The Neumann gap of a polyomino of 21 squares

· · · A · · ·
· · · B · · ·
· · C D · · ·
· E F G H I J
K L M N O · P
Q R S T · · ·
· U · · · · ·

With ∂ψ/∂n = 0 on the boundary of these 21 unit squares, the continuum −∇² has λ₁ = 0. Bound λ₂. Where does the comparison with a graph lose?

Bounds are rounded outwards (lower ones down, upper ones up). Widths come from the printed bounds.

Let m be the mean of ψ on a square. Over adjacent pairs, Σ(m − m′)² ≤ ∫|∇ψ|², and the variance within the squares is at most ∫|∇ψ|²/π². Adding the variances between and within them gives 1/λ₂ ≤ 1/a + 1/π², where a is the gap of the squares' graph Laplacian.

Dropping DG, LM, MN, NO, QR, RS and ST leaves a tree. Join every pair of squares by its path. By Cauchy–Schwarz, 21/a is at most the largest total length of the paths through one link.

link | smaller side | sizes | each side's summed distances to it | total length
FG | GHIJNOPT | 8, 13 | 15, 30 | 8×13 + 13×15 + 8×30 = 539
EF | EKLQRU | 6, 15 | 11, 36 | 6×15 + 15×11 + 6×36 = 471
EL | KLQRU | 5, 16 | 6, 51 | 5×16 + 16×6 + 5×51 = 431
GH | HIJOP | 5, 16 | 7, 46 | 5×16 + 16×7 + 5×46 = 422
CF | ABCD | 4, 17 | 6, 43 | 4×17 + 17×6 + 4×43 = 342
HI | IJP | 3, 18 | 3, 63 | 3×18 + 18×3 + 3×63 = 297
CD | ABD | 3, 18 | 3, 60 | 3×18 + 18×3 + 3×60 = 288
IJ | JP | 2, 19 | 1, 81 | 2×19 + 19×1 + 2×81 = 219
BD | AB | 2, 19 | 1, 78 | 2×19 + 19×1 + 2×78 = 213
KL | KQ | 2, 19 | 1, 70 | 2×19 + 19×1 + 2×70 = 197
LR | RU | 2, 19 | 1, 70 | 2×19 + 19×1 + 2×70 = 197
GN | NT | 2, 19 | 1, 55 | 2×19 + 19×1 + 2×55 = 167
FM | MS | 2, 19 | 1, 50 | 2×19 + 19×1 + 2×50 = 157
JP | P | 1, 20 | 0, 100 | 20 + 100 = 120
AB | A | 1, 20 | 0, 97 | 20 + 97 = 117
KQ | Q | 1, 20 | 0, 89 | 20 + 89 = 109
RU | U | 1, 20 | 0, 89 | 20 + 89 = 109
NT | T | 1, 20 | 0, 74 | 20 + 74 = 94
MS | S | 1, 20 | 0, 69 | 20 + 69 = 89
HO | O | 1, 20 | 0, 68 | 20 + 68 = 88

So a ≥ 3/77 and λ₂ ≥ 0.0388. The full Laplacian has the diagonal (1, 2, 2, 3, 2, 4, 4, 3, 2, 2, 2, 4, 4, 4, 2, 1, 2, 4, 3, 2, 1). With 0.142 taken off it, the pivots are 0.858, 0.692, 1.86, 0.876, 1.86, 2.45, 1.65, 2.25, 1.41, 1.15, 1.86, 2.56, 2.29, 1.67, −0.564, 0.524, 1.19, 2.10, 1.73, 0.969, 0.020. Only O's is negative, so a > 0.142 and λ₂ ≥ 0.139. From above, try a bilinear ψ with these corner values:

 ·  ·  · −3 −3  ·  ·  ·
 ·  ·  · −3 −3  ·  ·  ·
 ·  · −3 −2 −2  ·  ·  ·
 · −6 −4 −2  2 11 18 22
−8 −7 −5 −2  2  8 20 23
−8 −8 −6 −3  0  4 24 23
−9 −8 −7 −4 −3  ·  ·  ·
 · −8 −9  ·  ·  ·  ·  ·

Summed from A to U, ∫|∇ψ|² = (0 + 6 + 16 + 64 + 30 + 40 + 96 + 360 + 568 + 88 + 4 + 30 + 60 + 88 + 208 + 46 + 4 + 16 + 60 + 52 + 10)/6 = 923/3, ∫ψ² = (324 + 228 + 280 + 64 + 1104 + 400 + 48 + 1368 + 7588 + 15544 + 2164 + 1536 + 606 + 64 + 544 + 18244 + 2452 + 1900 + 930 + 250 + 2308)/36 = 28973/18 and ∫ψ = −5/4. Without its mean, ψ gives λ₂ ≤ 0.192. On triangles of diameter h, Crouzeix–Raviart elements with Liu's correction, and conforming linear ones, give these lower and upper bounds:

h | edges | lower | upper | width/upper | time
1 | 141 | 0.154 | 0.192 | 20% | 10 ms
1/2 | 534 | 0.163 | 0.179 | 8.9% | 20 ms
1/4 | 2076 | 0.1679 | 0.1737 | 3.3% | 50 ms
1/8 | 8184 | 0.1695 | 0.1719 | 1.4% | 0.4 s (also bounding λ₃ to λ₆)

Test each step on an accurate normalized trial state, of energy 0.1707 (uncertified). Its Σ(m − m′)² is 0.143, which is 84% of that energy. Its means carry 98.7% of the norm, and their Rayleigh quotient on the graph is 0.145, against a ≈ 0.143. The largest jumps in m are 0.21 at HI, 0.16 at IJ, 0.14 at GH and 0.10 at NO.